Two unequal rooms joined by two doors

The hard box 0 < x < 9, 0 < y < 3 has a thin hard wall at x = 6, open for 0 < y < 1 and 2 < y < 3. Bound the lowest levels of the continuum −∇².

Bounds, including those on the lowest level's shift, are rounded outwards (lower ones down, upper ones up). Gaps, percentages and the shift come from the printed numbers.

Without the wall, the first levels are 10π²/81 = 1.218 and 13π²/81 = 1.584. With the doors shut, the first is 5π²/36 = 1.3707784. At energy E, the mode sin qy with q = mπ/3 has κ = √(q² − E), and with unit value at the wall and zero at both ends, its slope drops there by D = κ(coth 6κ + coth 3κ).

Weinstein's method lowers the levels by relaxing ψ = 0 on the wall to the single condition ∫gψ dy = 0. Take g = 3 on (1, 1.25), 2 on (1.25, 1.75) and 3 on (1.75, 2), so that G = ∫g sin qy dy = [3 cos(q) − cos(5q/4) + cos(7q/4) − 3 cos(2q)]/q. At E = 1.36:

m | κ | D | G | G²/D ≤
1 | 0.513203i | −8.201 | 2.3705 | −0.6851
3 | 2.917 | 5.834 | −1.4597 | 0.3653
5 | 5.104 | 10.21 | 0.204 | 0.0041
7 | 7.237 | 14.47 | 0.6728 | 0.0313
9 | 9.352 | 18.70 | −0.7867 | 0.0331
11 | 11.46 | 22.92 | 0.305 | 0.0041
13 | 13.564 | 27.13 | 0.258 | 0.0025
15 | 15.665 | 31.33 | −0.472 | 0.0072
17 | 17.764 | 35.53 | 0.277 | 0.0022
19 | 19.863 | 39.73 | 0.054 | 0.0001

The modes that the table skips have G = 0. The later terms add at most 0.0048, for a total of at most −0.2304. A negative total means that the constraint removes the one level below E, so λ₁ ≥ 1.36. From above, let ψ solve −∇²ψ = Eψ in each room. Across the doors it is piecewise linear, with 0 at the ends and 1 at 0.5 and 1 at 2.5. Its transform is F = [4 sin(q/2) − 2 sin(q) − 2 sin(2q) + 4 sin(5q/2)]/q². At E = 1.37:

m | κ | D | F | F²D ≤
1 | 0.52285494i | −117.15 | 0.4887 | −27.97
3 | 2.9154 | 5.831 | 0.811 | 3.84
5 | 5.103 | 10.21 | 0.272 | 0.76
7 | 7.236 | 14.47 | −0.139 | 0.28
9 | 9.352 | 18.70 | −0.090 | 0.16
11 | 11.46 | 22.92 | −0.004 | 0.01
13 | 13.563 | 27.13 | 0.003 | 0.01
15 | 15.664 | 31.33 | 0.032 | 0.04
17 | 17.764 | 35.53 | 0.0236 | 0.02
19 | 19.86 | 39.72 | −0.019 | 0.02

The modes that the table skips have F = 0. The later terms add at most 0.05, for a total of at most −22.78. This has the sign of ∫|∇ψ|² − Eψ², so λ₁ ≤ 1.37. With several functions of each kind the sums become matrices, whose negative eigenvalues count the levels. The first row below starts afresh, with a constant g on each piece of wall and a single hat function in each door, and later rows subdivide these, most finely near the wall's tips. Levels that the first row already fixes to within 0.05% are left out.

functions g, ψ | λ₁ | λ₂ | λ₄ | λ₅ | λ₁'s gap/shift | time
1, 2 | 1.3630 to 1.3666 | 2.102 to 2.143 | 3.486 to 3.522 | 4.50 to 4.65 | 55% | 0.1 s
4, 4 | 1.3635 to 1.3652 | 2.107 to 2.127 | 3.492 to 3.509 | 4.627 to 4.638 | 26% | 0.1 s
8, 10 | 1.36400 to 1.36442 | 2.112 to 2.118 | 3.496 to 3.501 | 4.631 to 4.634 | 6.4% | 0.2 s
18, 24 | 1.364180 to 1.364213 | 2.114 to 2.116 | 3.498 to 3.499 | 4.632 to 4.633 | 0.50% | 0.3 s

The shift of λ₁ from the shut room is 0.006565 to 0.006599, and the table divides by the first. That is 4.3% of what removing the wall would give, with 67% of it open.